Closed-form bounds for a C₂₀H₁₄ non-Kekulé diradical with four hexagons in the Hubbard model

The molecule is C₂₀H₁₄, with the SMILES [CH2]C=C1C=CC2=CC3=CC=CC([CH2])=C3C3=CC=CC1=C23. Its 20 carbons, numbered in that order, have one π orbital each, and the 23 bonds are 1–2–…–13, 14–15–…–20, 3–19, 6–20, 8–14, 12–14 and 15–20. The Hamiltonian is H = −t Σ hᵢⱼ + U Σ nᵢ↑nᵢ↓, where hᵢⱼ = Σσ (c†ᵢσ cⱼσ + h.c.) hops along a bond. Here t = 1 and U = 4, so energies are in units of t.

We bracket E₀, the lowest energy of this finite lattice model with 20 π electrons, from the bond graph and its spectrum. Working figures are rounded, while bounds come from interval arithmetic.

Bounds are rounded outwards (lower ones down, upper ones up), and working figures to the nearest. Gaps and percentages come from the printed bounds.

The graph is bipartite, with the 11 atoms 1, 3, 5, 7, 9, 11, 13, 14, 16, 18 and 20 on one sublattice and nine on the other, so by Lieb's theorem the ground state has spin 1. Its adjacency matrix A has two zero eigenvalues, and the others are ±x, where y = x² solves y⁹ − 23y⁸ + 219y⁷ − 1132y⁶ + 3498y⁵ − 6697y⁴ + 7942y³ − 5627y² + 2163y − 344 = 0. So x = 2.55450, 2.18092, 1.77564, 1.69973, 1.34914, 1.22333, 1, 0.89638 and 0.74559. Dropping the repulsion gives E₀ ≥ −2Σx ≥ −26.851.

At half filling the repulsion equals 2Σ(nᵢ − 1)². Give each atom all of its repulsion and half of each hop. Its d neighbours act as one orbital with hopping √d/2, so that star's lowest energy is 1 − √(1 + d). With two of degree 1, 10 of degree 2 and eight of degree 3, E₀ ≥ −2×0.4143 − 10×0.7321 − 8×1.0000 = −16.1496.

Langer and Mattis's bound splits H − 20 by spin, into two copies of Tσ + Σsᵢ(nᵢσ − ½), where Tσ is one spin's hopping and sᵢ = 2nᵢ,−σ − 1 = ±1 is conserved. With s the diagonal matrix of those signs, each is at least −½tr√(A² + 1 − (As + sA)). Changing sign on one sublattice reverses only the last term, so by concavity it can be dropped:
E₀ ≥ 20 − tr√(A² + 1) ≈ 20 − 2(2.7433 + 2.3993 + 2.0379 + 1.9721 + 1.6793 + 1.5800 + 1.4142 + 1.3429 + 1.2474) − 2×1 = −14.8328, and the certified bound is E₀ ≥ −14.833.

For upper bounds, let the two spins fill the negative levels of −A with opposite staggered potentials ±Δ. At Δ = 1.5, with ω = √(x² + Δ²), each eigenvalue ±x contributes −x²/ω to the hopping energy and Δ/ω to the total staggered moment.

x | eigenvalues | ω | x²/ω | Δ/ω
2.55450 | 2 | 2.9623 | 2.2028 | 0.5064
2.18092 | 2 | 2.6470 | 1.7969 | 0.5667
1.77564 | 2 | 2.3244 | 1.3564 | 0.6453
1.69973 | 2 | 2.2670 | 1.2744 | 0.6617
1.34914 | 2 | 2.0175 | 0.9022 | 0.7435
1.22333 | 2 | 1.9356 | 0.7732 | 0.7750
1.00000 | 2 | 1.8028 | 0.5547 | 0.8320
0.89638 | 2 | 1.7474 | 0.4598 | 0.8584
0.74559 | 2 | 1.6751 | 0.3319 | 0.8955
0.00000 | 2 | 1.5000 | 0.0000 | 1.0000

The hopping energy is −19.3046, and the moment per atom is m = 0.74845. Each atom's double occupancy is (1 − mᵢ²)/4, and uneven moments only lower the total, so this spin-density wave's repulsion is at most 20(1 − m²) ≈ 8.7965, and E₀ ≤ −10.508. A self-consistent unrestricted determinant reaches −10.572, with |n↑ − n↓| = 0.88 (13), 0.87 (1), 0.78 (7), 0.77 (2, 4, 5, 9, 11, 16, 18), 0.76 (10, 17), 0.69 (14), 0.68 (3, 19) and 0.67 (6, 8, 12, 15, 20) on the atoms in brackets.

A product of singlets puts the six-electron ground state on the hexagons {3, 4, 5, 6, 19, 20} and {8, 9, 10, 11, 12, 14} (at most −3.6687 each) and the two-electron one on 1–2, 15–16 and 17–18 (2 − √8 = −0.8284 each), and leaves one electron on each of atoms 7 and 13. The other eight bonds average to zero, so E₀ ≤ −9.822.

With the unrestricted determinant, −14.833 ≤ E₀ ≤ −10.572, a gap of 40% of that state's binding energy from separate atoms. Redoing the closed-form constructions at other U gives:

U | E₀ ≥ | ≤ spin-density wave | ≤ product of singlets | gap to the best of these
0.5 | −24.710 | −24.378 | −19.847 | 1.4%
1 | −22.784 | −21.925 | −17.886 | 3.9%
2 | −19.519 | −17.169 | −14.527 | 14%
8 | −9.644 | −5.608 | −5.512 | 72%
16 | −5.441 | −2.856 | −2.859 | 90%